Six neutrons in the 0j15/2 shell with a Gaussian force: bounds on the lowest I = 22 level

Six neutrons occupy one j = 15/2 orbit, a finite basis of 16 states. In MeV,
H = −2 n₀ − 1.78 n₂ − 1.39 n₄ − 1.01 n₆ − 0.71 n₈ − 0.51 n₁₀ − 0.36 n₁₂ − 0.21 n₁₄,
where n_J counts the pairs of angular momentum J = 0, 2, …, 14. The pair energies come, scaled and rounded, from an attraction ∝ exp(−r²/μ²) that acts only in even partial waves, with μ = 2 in units of the oscillator length. Bound E, the lowest of the six levels with total spin I = 22.

Bounds are rounded outwards (lower ones down, upper ones up), and the certificate's collected terms down. Gaps and percentages come from the printed numbers.

⟨H⟩ depends only on the mean n_J ≥ 0, so minimizing it under any conditions that every state obeys bounds E from below. There are 6·5/2 = 15 pairs, so E ≥ 15·(−2) = −30. Written as a sum over pairs, I² fixes X = 6 n₂ + 20 n₄ + 42 n₆ + 72 n₈ + 110 n₁₀ + 156 n₁₂ + 210 n₁₄ at I(I + 1) + 6·4·j(j + 1) = 506 + 1530 = 2036. These sum rules give −12.65, at n₀ ≈ 5.30 and n₁₄ ≈ 9.70.

The square of the rank-k multipole operator (k = 2, …, 15) can't be negative. Recoupled into pairs, it is G_k = 6 + 2 Σ R_k(J) n_J ≥ 0, with R_k(J) = −16{15/2 15/2 J; 15/2 15/2 k} (a 6j symbol). With v particles unpaired (the seniority), the quasi-spin Casimir gives n₀ = (6 − v)(12 − v)/32. The levels divide into 1 with v = 4 and 5 with v = 6, so n₀ ≤ 1/2.

Of these 15 inequalities the minimum violates eight. Each step imposes the violated one that raises the bound most. Only the closest runners-up are named, and bounds come from the unrounded minima.
1. G₃ = 6 − (881790 n₀ + 642694 n₂ + 194470 n₄ − 236642 n₆ − 400722 n₈ − 164970 n₁₀ + 294294 n₁₂ + 248430 n₁₄)/440895 is −10.1 there. Imposing G₃ ≥ 0 gives E ≥ −9.83, at n₀ ≈ 2.565, n₈ ≈ 4.168 and n₁₄ ≈ 8.266. In its place, G₅ (which was −13) would give −10.65, G₁₅ (which was −4.6) would give −11.14 and n₀ ≤ 1/2 would give −11.82.
2. G₅ = 6 − (25194 n₀ + 9386 n₂ − 8758 n₄ − 7462 n₆ + 6738 n₈ + 4914 n₁₀ − 9438 n₁₂ + 11154 n₁₄)/12597 is −8.68 there. Imposing G₅ ≥ 0 gives E ≥ −9.73, at n₀ ≈ 0.778, n₄ ≈ 2.37, n₆ ≈ 2.98 and n₁₄ ≈ 8.87. In its place, n₀ ≤ 1/2 would give −9.78, G₇ (which was −1.5) would give −9.81 and G₁₃ (which was −1.2) would give −9.82.
3. G₄ = 6 + (529074 n₀ + 297882 n₂ − 57214 n₄ − 233478 n₆ − 82278 n₈ + 179010 n₁₀ + 85722 n₁₂ − 248430 n₁₄)/264537 is −3.92 there. Imposing G₄ ≥ 0 gives E ≥ −9.42, at n₀ ≈ 0.405, n₄ ≈ 3.93, n₆ ≈ 0.188, n₁₀ ≈ 2.50 and n₁₄ ≈ 7.97. In its place, n₀ ≤ 1/2 would give −9.72.
4. G₆ = 6 + (125970 n₀ + 21242 n₂ − 55590 n₄ + 4802 n₆ + 39882 n₈ − 36270 n₁₀ + 16354 n₁₂ − 38870 n₁₄)/62985 is −3.0 there. Imposing G₆ ≥ 0 gives E ≥ −9.38, at n₀ ≈ 0.817, n₄ ≈ 2.44, n₆ ≈ 1.54, n₁₀ ≈ 1.82, n₁₂ ≈ 0.709 and n₁₄ ≈ 7.67.
5. Imposing n₀ ≤ 1/2 gives E ≥ −9.38, at n₀ = 1/2, n₂ ≈ 0.613, n₄ ≈ 2.00, n₆ ≈ 1.70, n₁₀ ≈ 1.79, n₁₂ ≈ 0.729 and n₁₄ ≈ 7.67.
Now all 15 hold. For a certificate, subtract the conditions with rounded multipliers, collect terms, and give all 15 pairs the lowest coefficient:
H ≥ H − 0.2764 G₃ − 0.09775 G₅ − 0.08908 G₄ − 0.01432 G₆ − 0.003996 (1/2 − n₀) − 0.007521 (X − 2036)
≥ 12.4454 − 1.4546 n₀ − 1.4546 n₂ − 1.4546 n₄ − 1.4547 n₆ − 1.4319 n₈ − 1.4547 n₁₀ − 1.4547 n₁₂ − 1.4547 n₁₄
≥ 12.4454 − 15·1.4547 ≥ −9.38.
Leaving out one group at a time, the linear program falls to −11.82 without the odd-rank G_k, to −9.72 without the even-rank G_k and by just 0.001 (before rounding) without seniority.

Trial states in this sector bound E from above. The one of seniority 4, with n_J ≈ 0.50, 0.44, 0.44, 1.03, 1.64, 2.67, 3.17, 5.12, gives E ≤ −8.16. One of greatest G₂, with n_J ≈ 0.11, 0.76, 1.09, 1.01, 1.54, 1.84, 3.02, 5.64, gives E ≤ −8.40. The best I = 22 vector in 20 determinants (8 ms), with n_J ≈ 0.03, 1.04, 0.88, 0.99, 1.40, 1.96, 3.18, 5.51, gives E ≤ −8.43. The best vector's excess of 0.95 MeV over −9.38 comes from the certificate's terms (multiplier times value in the unrounded state), led by 0.2764·1.33 for G₃ (39%), 0.08908·2.91 for G₄ (27%), 0.09775·2.36 for G₅ (24%), 0.01432·2.89 for G₆ (4%) and 0.0228·1.40 for n₈ (3%). The other 3% is rounding and smaller terms.

For O of the form a†a†a† (T1) or a†a†a (T2), the three-body terms of O†O + OO† ≥ 0 cancel, which leaves 40 matrix conditions on the n_J, of size ≤ 8. Step 5 violates 14, above all T2 at rank 9/2. That one implies 31 n₀ + 22 n₂ + 20 n₄ + 35 n₆ + 23 n₈ + 10 n₁₀ + 110 n₁₂ − 71 n₁₄ ≥ 0, where step 5 has −318, and this cut alone gives −9.12. With all 40, a minimum (uncertified) has n_J ≈ 0.50, 0.57, 1.09, 1.13, 1.25, 1.65, 2.95, 5.87.
conditions | E ≥ | gap | time
sum rules | −12.65 | 236% | <1 ms
linear program | −9.38 | 53% | 2 ms
+ T1 | −9.37 | 53% | 30 ms
+ T2 | −8.69 | 15% | 80 ms
Gaps to the upper bound are shares of the 1.79 MeV spread of the pair energies. So −8.69 ≤ E ≤ −8.43 MeV, with the lower bound from the T2 row, whose own certificate isn't printed.

Nearby spins have these numbers of levels, two lower bounds and upper bound.
I | levels | linear program | + T1, T2 | E ≤
18 | 13 | −10.61 | −9.91 | −9.56
19 | 8 | −10.33 | −9.63 | −9.05
20 | 9 | −10.03 | −9.33 | −9.00
21 | 6 | −9.71 | −9.02 | −8.55
22 | 6 | −9.38 | −8.69 | −8.43
23 | 3 | −9.03 | −8.33 | −7.89
24 | 4 | −8.67 | −8.00 | −7.81
25 | 2 | −8.29 | −7.61 | −7.04
A further trial vector, of unrestricted spin, puts the ground state at or below −12.43. Run on all 30 possible spins, listed or not, the linear program leaves I ≤ 9 for it, the least bound among the rest being −12.30 at I = 10. Adding T1 and T2 proves that I = 0, the least bound among the rest being −12.40 at I = 2.